One electron on the bare nuclei of CH₃ClFP (SMILES FC(P)Cl)

The 7 nuclei of CH₃ClFP are fixed by this idealized Z-matrix, in bohr and degrees:
F1
C2 F1 2.55
P3 C2 3.4 F1 98
Cl4 C2 3.3 F1 111 P3 −115
H5 C2 2.05 F1 110 P3 120
H6 P3 2.65 C2 97 F1 45
H7 P3 2.65 C2 96 F1 −50
One nonrelativistic electron in ℝ³ has H = −½Δ − Σ Zᵢ/rᵢ in atomic units. We enclose the deepest levels of this ion, CH₃ClFP⁴⁹⁺.

Bounds are rounded outwards (lower ones down, upper ones up). Percentages come from the printed numbers.

Near a nucleus Z, the other 6 attract by Φ + U₁ + U₂ + …, where the multipole Uₗ has the angular mean square (Mₗrˡ)²/(2l+1), so M₁ is the field. Its 1s level should be near e = −Z²/2 − Φ. Distances are shown rounded, but all sums use them unrounded.
F1: Φ = 6/2.55 + 15/4.53 + 17/4.84 + 1/3.78 + 1/4.53 + 1/4.59 ≈ 9.884, so e ≈ −50.384. The fields, 0.92 from C2, 0.73 from P3, 0.73 from Cl4, 0.070 from H5 and 2 more, combine to M₁ = 2.14; M₂ = 0.476 and M₃ = 0.136.
P3: Φ = 9/4.53 + 6/3.4 + 17/5.49 + 1/4.65 + 2×1/2.65 ≈ 7.822, so e ≈ −120.322. The fields, 0.56 from Cl4, 0.52 from C2, 0.44 from F1, 0.14 from H6 and 2 more, combine to M₁ = 1.42; M₂ = 0.227 and M₃ = 0.065.
Cl4: Φ = 9/4.84 + 6/3.3 + 15/5.49 + 1/4.50 + 1/7.45 + 1/5.74 ≈ 6.943, so e ≈ −151.443. The fields, 0.55 from C2, 0.50 from P3, 0.38 from F1, 0.049 from H5 and 2 more, combine to M₁ = 1.40; M₂ = 0.284 and M₃ = 0.061.

Cutting space into disjoint balls and their exterior, with Neumann conditions, lowers every level. For a nucleus alone in a ball of radius d, the slopes of hydrogen's regular s and p solutions at Zd give floors, in units of Z²: Cl (d = 0.9) has its first two levels above −0.501×289 and −0.126×289; P (d = 1) has its first two levels above −0.501×225 and −0.126×225; F (d = 1.1) has its first two levels above −0.501×81 and −0.142×81; C (d = 0.7) has no level under −0.522×36; H (d = 0.5) has no level under −3.056. In Cl4's ball the others attract by at most Σ Z/(distance − 0.9) ≈ 9/3.94 + 6/2.4 + 15/4.59 + 1/3.60 + 1/6.55 + 1/4.84, which rounds up to 8.7. The exterior's potential is harmonic, so it is lowest on some ball's surface. For each ball, here are that attraction, the floors under its first two levels, and the floor under the potential on its surface.
ball | others | first | second | surface
F1 | 14.1 | −54.7 | −25.7 | −22.3
C2 | 18.3 | −37.1 | – | −26.9
P3 | 10.4 | −123.2 | −38.8 | −25.4
Cl4 | 8.7 | −153.5 | −45.2 | −27.6
H5 (the worst H) | 14.9 | −18.0 | – | −16.9
So at most 3 levels lie under ρ = −45.2, set by Cl4's second level, and the ground energy is at least −153.5, against −1250 for the united atom. The balls tried give no ρ a full hartree above the 1s levels of C, so those aren't enclosed.

With that count, Temple's lower bound lies about σ²/(−45.2 − e) under the energy of a trial function with variance σ². A plain 1s has σ² ≈ M₁²/Z² + 9M₂²/2Z⁴ + 45M₃²/Z⁶. The factor 1 + Σ Uₗ(1/(lZ²) + r/((l+1)Z)), over l ≤ L, cancels those multipoles and gains about 9M₁²/4Z⁴ + 15M₂²/2Z⁶ + 525M₃²/8Z⁸.
F1: σ² ≈ 2.14²/81 + 0.476²/1458 + 0.136²/11810 ≈ 0.057, and with every remainder bounded it is at most 0.057, costing 0.057/5.18 = 0.011. Polarizing gains 0.0016 + 3.2×10⁻⁶ + 2.8×10⁻⁸, and leaves σ² ≤ 0.00025, 2.1×10⁻⁵, 1.9×10⁻⁵ for L = 1, 2, 3.
P3: σ² ≈ 1.42²/225 + 0.227²/11250 + 0.065²/253125 ≈ 0.0090, and with every remainder bounded it is at most 0.0090, costing 0.0090/75.1 = 0.00012. Polarizing gains 9.0×10⁻⁵ + 3.4×10⁻⁸ + 1.1×10⁻¹⁰, and leaves σ² ≤ 5.4×10⁻⁶, 7.6×10⁻⁸, 5.8×10⁻⁸ for L = 1, 2, 3.
Cl4: σ² ≈ 1.40²/289 + 0.284²/18560 + 0.061²/536390 ≈ 0.0068, and with every remainder bounded it is at most 0.0069, costing 0.0069/106 = 6.5×10⁻⁵. Polarizing gains 5.3×10⁻⁵ + 2.5×10⁻⁸ + 3.5×10⁻¹¹, and leaves σ² ≤ 4.8×10⁻⁶, 2.9×10⁻⁸, 2.1×10⁻⁸ for L = 1, 2, 3.

Lehmann's method treats the 3 functions together: if (H−λ)(H−ρ) is negative on the span of m of them, m levels lie between λ and ρ. Terms between sites are bounded by Cauchy–Schwarz. This and Ritz's upper bounds take 0.2 s of interval arithmetic. The table has each level's enclosure without polarization, its widths before rounding as L grows, and the best enclosure.
level | near | L=0 | widths at L=1, 2, 3 | best | width/Φ
1 | Cl4 | [−151.442752, −151.442687] | 4×10⁻⁸, 3×10⁻¹⁰, 2×10⁻¹⁰ | [−151.442740195, −151.442740194] | 1×10⁻⁸%
2 | P3 | [−120.32242, −120.32229] | 7×10⁻⁸, 9×10⁻¹⁰, 7×10⁻¹⁰ | [−120.322385763, −120.322385761] | 3×10⁻⁸%
3 | F1 | [−50.395, −50.383] | 5×10⁻⁵, 4×10⁻⁶, 3×10⁻⁶ | [−50.385370, −50.385366] | 4×10⁻⁵%

To more digits F1's e is in [−50.3837947, −50.3837946], so level 3 lies between 0.00157 and 0.00158 below it. The balls' −153.5 was 1.4% too low.